The lowest level of charges 10 and −1 in a plane at R = 0.096, by local energies

In atomic units and in the 2D continuum, one electron has h = −∇²/2 − 10/r₁ + 1/r₂, with the two centres fixed 0.096 apart. Bound its lowest energy E.

Final and intermediate bounds are rounded outwards (lower ones down, upper ones up), with their coefficients and those of P rounded in the safe direction. Gaps come from the printed bounds.

1. One centre. Dropping 1/r₂ leaves an atom, whose lowest level here has n = 1/2: E ≥ −10²/(1/2) = −200.

2. Separation. Put ξ = (r₁ + r₂)/0.096, η = (r₂ − r₁)/0.096, x = (1 − η)/2 and ψ = (ξ + c)^σ·e^(βη − pξ)P(x), with σ = 0.864/(2p) − 1/2. Then hψ/ψ + 2p²/0.096² = (GP/P − f)/(2r₁r₂), where y = 1/(ξ + c),
f = σ[2pc + σ − 2(p(c² − 1) + c(σ − 1/2))y + (σ − 1)(c² − 1)y²] and GP = x(1 − x)(4(p² − β²)P + 4βP′ − P″) + (1 − 2x)((β − 1.056)P − (1/2)P′).
By Barta's inequality, P > 0 and GP ≥ P·max f prove that h is at least −2p²/R², with R the distance between the centres. P comes from the power series, and a polynomial is nonnegative on [0, 1] if its coefficients' running sums are.
At p = 0.938, σ = 0.864/1.876 − 1/2 ≈ −0.039446, and c = 1.3 gives f ≤ −0.0946 − 0.0042y + 0.0283y² ≤ −0.0910 for 0 < y ≤ 1/2.3.
With β = 0.9, P = 1 − 0.13x has GP + 0.0910P = 0.001826x + 0.11174512x² + 0.03631888x³, with running sums 0, 0.001826, 0.11357112, 0.14989.
So E ≥ −2·0.938²/0.096² ≥ −190.939.
At p = 0.9336, σ = 0.864/1.8672 − 1/2 ≈ −0.037275, and c = 1.26 gives f ≤ −0.08630 − 0.00957y + 0.02272y² ≤ −0.08608 for 0 < y ≤ 1/2.26.
With β = 0.7, P = 1 − 0.54x + 0.11x² − 0.026x³ has GP + 0.08608P = 0.00008 + 0.00219264x − 0.0018823936x² + 0.009121216x³ − 0.00770727424x⁴ + 0.03968733184x⁵, with running sums 0.00008, 0.00227264, 0.0003902464, 0.0095114624, 0.00180418816, 0.04149152.
So E ≥ −2·0.9336²/0.096² ≥ −189.152.
At p = 0.9328, σ = 0.864/1.8656 − 1/2 ≈ −0.036878, and c = 1.26 gives f ≤ −0.08532 − 0.00946y + 0.02247y² ≤ −0.08510 for 0 < y ≤ 1/2.26.
With β = 0.5, P = 1 − 0.9418x + 0.4035x² − 0.1257x³ + 0.0247x⁴ − 0.0052x⁵ + 0.0007x⁶ has GP + 0.08510P = 0.00005698x + 0.000496497552x² − 0.000448511792x³ − 0.000070840112x⁴ + 0.000276769344x⁵ + 0.005322115536x⁶ + 0.007013133824x⁷ − 0.001736324352x⁸, with running sums 0, 0.00005698, 0.000553477552, 0.00010496576, 0.000034125648, 0.000310894992, 0.005633010528, 0.012646144352, 0.01090982.
So E ≥ −2·0.9328²/0.096² ≥ −188.828.

3. The reverse inequality. If GP ≤ fP everywhere, ψ is a trial state with energy at most −2p²/0.096². With c = 1.26, p = 0.9318 gives f ≥ −0.084105 − 0.009337y + 0.022155y² ≥ −0.08509.
With β = 0.5, P = 1 − 0.9418x + 0.4011x² − 0.1261x³ + 0.0236x⁴ − 0.0058x⁵ + 0.0002x⁶ − 0.0002x⁷ has GP + 0.08509P = −0.00001 − 0.000192002x − 0.000094632328x² + 0.000103311784x³ − 0.001604890912x⁴ + 0.000783320512x⁵ − 0.002550127824x⁶ + 0.00015461176x⁷ + 0.001588398016x⁸ + 0.000494600992x⁹, with running sums −0.00001, −0.000202002, −0.000296634328, −0.000193322544, −0.001798213456, −0.001014892944, −0.003565020768, −0.003410409008, −0.001822010992, −0.00132741.
So E ≤ −2·0.9318²/0.096² ≤ −188.422.

Result: −188.828 ≤ E ≤ −188.422. Relative to the trial state's total binding, 188.422, the gaps are 6.1% (one centre), 1.3% (P of degree 1), 0.39% (P of degree 3) and 0.22% (P of degree 6). Numerical separation gives −188.646 (uncertified), 0.182 above the lower bound and 0.224 below the upper. At p = 0.9328, the best functions of ξ and η would have max f ≈ −0.085429 and min GP/P ≈ −0.084589 (uncertified), where the proof has −0.08510 for both.
With the centres' own energy −10/0.096, the total lies between −292.995 and −292.588, at least 92.588 below the separated limit −200.

Second case. One electron has h = −∇²/2 − 10/r₁ + 1/r₂, with the two centres fixed 0.14 apart.

1. One centre. As in the last case.

2. Separation. Put ξ = (r₁ + r₂)/0.14, η = (r₂ − r₁)/0.14, x = (1 − η)/2 and ψ = (ξ + c)^σ·e^(βη − pξ)P(x), with σ = 1.26/(2p) − 1/2. Then hψ/ψ + 2p²/0.14² = (GP/P − f)/(2r₁r₂), where y = 1/(ξ + c),
f = σ[2pc + σ − 2(p(c² − 1) + c(σ − 1/2))y + (σ − 1)(c² − 1)y²] and GP = x(1 − x)(4(p² − β²)P + 4βP′ − P″) + (1 − 2x)((β − 1.54)P − (1/2)P′).
At p = 1.382, σ = 1.26/2.764 − 1/2 ≈ −0.044139, and c = 1.2 gives f ≤ −0.1444 − 0.0039y + 0.0203y² ≤ −0.1419 for 0 < y ≤ 1/2.2.
With β = 1.4, P = 1 has GP + 0.1419P = 0.0019 + 0.079696x + 0.200304x², with running sums 0.0019, 0.081596, 0.2819.
So E ≥ −2·1.382²/0.14² ≥ −194.891.
At p = 1.376, σ = 1.26/2.752 − 1/2 ≈ −0.042151, and c = 1.2 gives f ≤ −0.1374 − 0.0038y + 0.0194y² ≤ −0.1351 for 0 < y ≤ 1/2.2.
With β = 1.5, P = 1 + 0.19x has GP + 0.1351P = 0.0001 + 0.001573x + 0.03066176x² + 0.27103424x³, with running sums 0.0001, 0.001673, 0.03233476, 0.303369.
So E ≥ −2·1.376²/0.14² ≥ −193.202.
At p = 1.3739, σ = 1.26/2.7478 − 1/2 ≈ −0.041451, and c = 1.182 gives f ≤ −0.13291 − 0.00782y + 0.01715y² ≤ −0.13289 for 0 < y ≤ 1/2.182.
With β = 1.1, P = 1 − 0.61422x + 0.15408x² − 0.03843x³ + 0.00148x⁴ has GP + 0.13289P = 0.0000099442x − 0.0000058096248x² + 0.000026675872x³ + 0.0009510414516x⁴ + 0.0834266571644x⁵ − 0.0040113991632x⁶, with running sums 0, 0.0000099442, 0.0000041345752, 0.0000308104472, 0.0009818518988, 0.0844085090632, 0.0803971099.
So E ≥ −2·1.3739²/0.14² ≥ −192.613.

3. The reverse inequality. If GP ≤ fP everywhere, ψ is a trial state with energy at most −2p²/0.14². With c = 1.182, p = 1.3727 gives f ≥ −0.131527 − 0.007750y + 0.016971y² ≥ −0.13242.
With β = 1, P = 1 − 0.8151x + 0.2914x² − 0.0883x³ + 0.0057x⁴ − 0.0088x⁵ has GP + 0.13242P = −0.00003 − 0.000260382x − 0.000036939516x² − 0.00066347246x³ − 0.000770080452x⁴ − 0.14495850696x⁵ + 0.11520629318x⁶ + 0.031127546208x⁷, with running sums −0.00003, −0.000290382, −0.000327321516, −0.000990793976, −0.001760874428, −0.146719381388, −0.031513088208, −0.000385542.
So E ≤ −2·1.3727²/0.14² ≤ −192.276.

Result: −192.613 ≤ E ≤ −192.276. Relative to the trial state's total binding, 192.276, the gaps are 4.0% (one centre), 1.4% (P of degree 0), 0.48% (P of degree 1) and 0.18% (P of degree 4). Numerical separation gives −192.450 (uncertified). At p = 1.3739, the best functions of ξ and η would have max f ≈ −0.133091 and min GP/P ≈ −0.131975 (uncertified), where the proof has −0.13289 for both.
With the centres' own energy −10/0.14, the total lies between −264.042 and −263.704, at least 63.704 below the separated limit −200.